Density-matrix conditions for an open sawtooth chain of 4 triangles in the Hubbard model

The nine sites have one orbital each, and the 12 bonds are 1–2–3–4–5, 1–6, 2–6, 2–7, 3–7, 3–8, 4–8, 4–9 and 5–9. The Hamiltonian is H = −t Σ hᵢⱼ + U Σ nᵢ↑nᵢ↓, where hᵢⱼ = Σσ (c†ᵢσ cⱼσ + h.c.) hops along a bond. Here t = 1 and U = 4, so energies are in units of t.

We bound E₀, the lowest energy of this finite lattice model with 10 electrons and any spin, by minimizing ⟨H⟩ under conditions that every two-electron density matrix obeys. The dual solutions are verified in interval arithmetic.

Bounds are rounded outwards (lower ones down, upper ones up). Gaps, gains and their percentages come from the printed numbers.

The one-electron levels are −2.947, −2.170, −1.159, −0.311, 1 (twice), 1.286, 1.481 and 1.821, so 10 free electrons leave an open shell, with two in the two orbitals at 1. The best determinant found, which breaks spin symmetry with |n↑ − n↓| up to 0.79, gives E₀ ≤ −1.642 and a Lanczos vector of spin 0 over 15,876 determinants gives E₀ ≤ −2.564, a correlation energy of 0.922.

Averaged over spin rotations and the eight permutations of the sites that preserve H, the one- and two-electron density matrices have 442 distinct entries, which fix ⟨H⟩ and are tied by ⟨Σnᵢ⟩ = 10 and ⟨c†c(Σnᵢ − 10)⟩ = 0. Condition D asks for ⟨A†A⟩ ≥ 0 for every combination A of products cc, which gives blocks of 45 singlet and 36 triplet pairs. Alone, it lets all 45 electron pairs take the ground state of two electrons with the one-body terms divided by 9. That energy is at least −0.5836 for a singlet and −0.5687 for a triplet, so E₀ ≥ 45×(−0.5836) = −26.2620. This puts 8.13 electrons in one orbital.

Q does the same for c†c†, and G for c†c less a constant, with 81 charge and 81 spin operators. T1 and T2 ask for ⟨A†A + AA†⟩ ≥ 0 with A made of ccc or of c†cc, in which three-electron terms cancel; T2 has 729 spin-½ and 324 spin-3/2 operators. Symmetry splits the blocks further.

conditions | largest block | seconds | E₀ ≥ | gap/correlation energy
DQ | 18 | 0.2 | −4.595 | 220%
DG | 27 | 0.4 | −3.777 | 132%
DQG | 27 | 0.6 | −3.200 | 69%
DQG + T1 | 70 | 1.5 | −2.967 | 44%
DQG + T2 terms within a bond | 31 | 0.6 | −3.163 | 65%
DQG + T2 terms on any two sites | 73 | 1 | −3.054 | 53%
DQG + T1 + T2 | 214 | 13 | −2.729 | 18%

The optima found violate the missing conditions by these lowest eigenvalues, for A with a unit vector of coefficients over distinct products of spin orbitals.

optimum | Q (singlet, triplet) | G (charge, spin) | T1 (spin ½, 3/2) | T2 (spin ½, 3/2)
D | −3.8, −3.8 | −13, −33 | −3.9, −3.9 | −33, −33
DQ | imposed | −0.29, −0.37 | −0.099, −0.076 | −0.42, −0.43
DG | −0.10, −0.035 | imposed | −0.081, −0.044 | −0.14, −0.073
DQG | imposed | imposed | −0.075, −0.046 | −0.078, −0.065
DQG + T1 | imposed | imposed | imposed | −0.040, −0.039

A most violated T2 operator at the DQG optimum has 0.6%, 49.6% and 49.8% of its weight on one, two and three sites. Of the 0.471 that T1 and T2 gain together, T1 alone brings 49% and T2 within bonds 8%. Taking one block out of DQG lowers its unrounded bound by 0.413 for Q's singlets, 0.320 for G's spin block, 0.120 for D's singlets, 0.062 for Q's triplets and 0.035 for G's charge block, and by under 0.001 for D's triplets. Some of the uncertified optimal moments compare with the symmetry-averaged trial state's as follows.

moment | DQ | DQG | all five | trial state
⟨n₁⟩ | 1.125 | 1.146 | 1.157 | 1.172
⟨n₂⟩ | 1.078 | 1.055 | 1.040 | 1.020
⟨n₃⟩ | 1.087 | 1.060 | 1.043 | 1.019
⟨n₇⟩ | 1.129 | 1.123 | 1.124 | 1.127
⟨n₁↑n₁↓⟩ | 0.138 | 0.169 | 0.184 | 0.193
⟨n₂↑n₂↓⟩ | 0.125 | 0.158 | 0.171 | 0.176
⟨n₃↑n₃↓⟩ | 0.131 | 0.156 | 0.172 | 0.177
⟨n₇↑n₇↓⟩ | 0.145 | 0.161 | 0.179 | 0.193
⟨h₁₂⟩ | 0.786 | 0.806 | 0.869 | 0.942
⟨h₁₆⟩ | 0.783 | 0.622 | 0.480 | 0.344
⟨h₂₃⟩ | 0.646 | 0.712 | 0.692 | 0.671
⟨h₂₇⟩ | 0.883 | 0.796 | 0.795 | 0.789
⟨h₃₇⟩ | 0.859 | 0.796 | 0.878 | 0.972
⟨S₁·S₂⟩ | −0.297 | −0.157 | −0.179 | −0.207
⟨S₁·S₆⟩ | −0.323 | −0.072 | 0.054 | 0.145
⟨S₂·S₃⟩ | −0.190 | −0.108 | −0.082 | −0.059
⟨S₂·S₇⟩ | −0.355 | −0.151 | −0.115 | −0.091
natural occupation 4 | 1.850 | 1.724 | 1.699 | 1.736
natural occupation 5 | 0.733 | 0.835 | 0.917 | 1.000
natural occupation 6 | 0.733 | 0.835 | 0.917 | 1.000
natural occupation 7 | 0.375 | 0.494 | 0.376 | 0.280

As U varies, the first three rungs give these lower bounds.

U | best determinant | trial spin | E₀ ≤ | DQ | DG | DQG | last gap/correlation energy
−4 | −24.498 | 0 | −25.758 | −117.302 | −26.478 | −26.107 | 28%
1 | −8.568 | 1 | −8.660 | −8.971 | −8.791 | −8.703 | 47%
2 | −6.036 | 0 | −6.387 | −7.274 | −6.826 | −6.570 | 52%
4 | −1.642 | 0 | −2.564 | −4.595 | −3.777 | −3.200 | 69%
8 | 4.269 | 0 | 3.091 | −0.052 | 0.512 | 1.883 | 103%
16 | 12.833 | 0 | 12.066 | 8.329 | 6.608 | 10.542 | 199%